Ground state of 5 logarithmic charges on the real line beside 1 fixed charge

5 classical unit charges move on the real line, with the pair energy −ln|x − x′|. Each also has the energy U(x) = x²/2 − 2x − 5 ln|x|, from a displaced harmonic trap and a charge 5 fixed at 0. Find the lowest energy E₀, and how many charges lie on each side of 0.

Bounds, including the cost of any other n, are rounded outwards (lower ones down, upper ones up). Gaps come from the printed bounds.

With the order fixed, and the number n of charges left of 0, every term is convex, so the energy lies above its tangent plane and a stationary point is that sector's minimum. Following Stieltjes, let y = Π(x − x_i). The force on x_i from the other mobile charges is y″/(2y′), and must equal U′ = x − 2 − 5/x. So xy″ + (−2x² + 4x + 10)y′ vanishes at all 5 zeros of y, and is a multiple of y. The leading power fixes the factor as −10x + λ, with λ still free.

Moving −10xy to the left leaves a tridiagonal eigenvalue problem for λ:
1 ↦ 10x
x ↦ 8x² + 4x + 10
x² ↦ 6x³ + 8x² + 22x
x³ ↦ 4x⁴ + 12x³ + 36x²
x⁴ ↦ 2x⁵ + 16x⁴ + 52x³
x⁵ ↦ 20x⁵ + 70x⁴
The leading minors of λ minus this matrix, by the three-term recursion, are
λ
λ² − 4λ − 100
λ³ − 12λ² − 244λ + 800
λ⁴ − 24λ³ − 316λ² + 4592λ + 12000
λ⁵ − 40λ⁴ − 140λ³ + 12144λ² − 10720λ − 358400
λ⁶ − 60λ⁵ + 520λ⁴ + 18304λ³ − 209360λ² − 786880λ + 5488000

The last has 6 real roots. Each gives a y with a different n, as isolating its zeros in interval arithmetic shows, so every sector is covered. Σx and E use the unrounded zeros.
λ | Σx | zeros | n | E, at least
−15.762 | 17.881 | 1.956, 2.756, 3.535, 4.35, 5.284 | 0 | −34.531961
−5.966 | 12.983 | −1.705, 2.328, 3.211, 4.086, 5.063 | 1 | −31.9171
4.157 | 7.922 | −2.108, −1.285, 2.762, 3.753, 4.799 | 2 | −25.5969
14.694 | 2.653 | −2.417, −1.654, −1.021, 3.284, 4.461 | 3 | −15.6149
25.694 | −2.847 | −2.68, −1.949, −1.356, −0.835, 3.973 | 4 | −1.8699
37.183 | −8.591 | −2.916, −2.206, −1.633, −1.139, −0.699 | 5 | 15.8763
Each sector attains its E, so −34.531961 ≤ E₀ ≤ −34.531960, with n = 0. Any other n costs at least 2.6 more. For n = 0, y ≈ x⁵ − 17.88x⁴ + 124.5x³ − 421.0x² + 690.3x − 438.0.

Cluster bounds, for comparison. Averaging over all subsets of m charges, E is 20/(m(m − 1)) times the mean energy of a subset in the weaker field tU, with t = (m − 1)/4. The same equation gives a subset's minimum. The last column is the gap per pair, relative to the unit coupling.
m | t | best positions | minimum | factor | lower bound | gap
2 | 1/4 | 2.393, 4.75 | −3.93114 | 10 | −39.312 | 48%
3 | 1/2 | 2.161, 3.534, 5.029 | −11.00482 | 10/3 | −36.683 | 22%
4 | 3/4 | 2.036, 3.037, 4.046, 5.183 | −21.21733 | 5/3 | −35.363 | 8.3%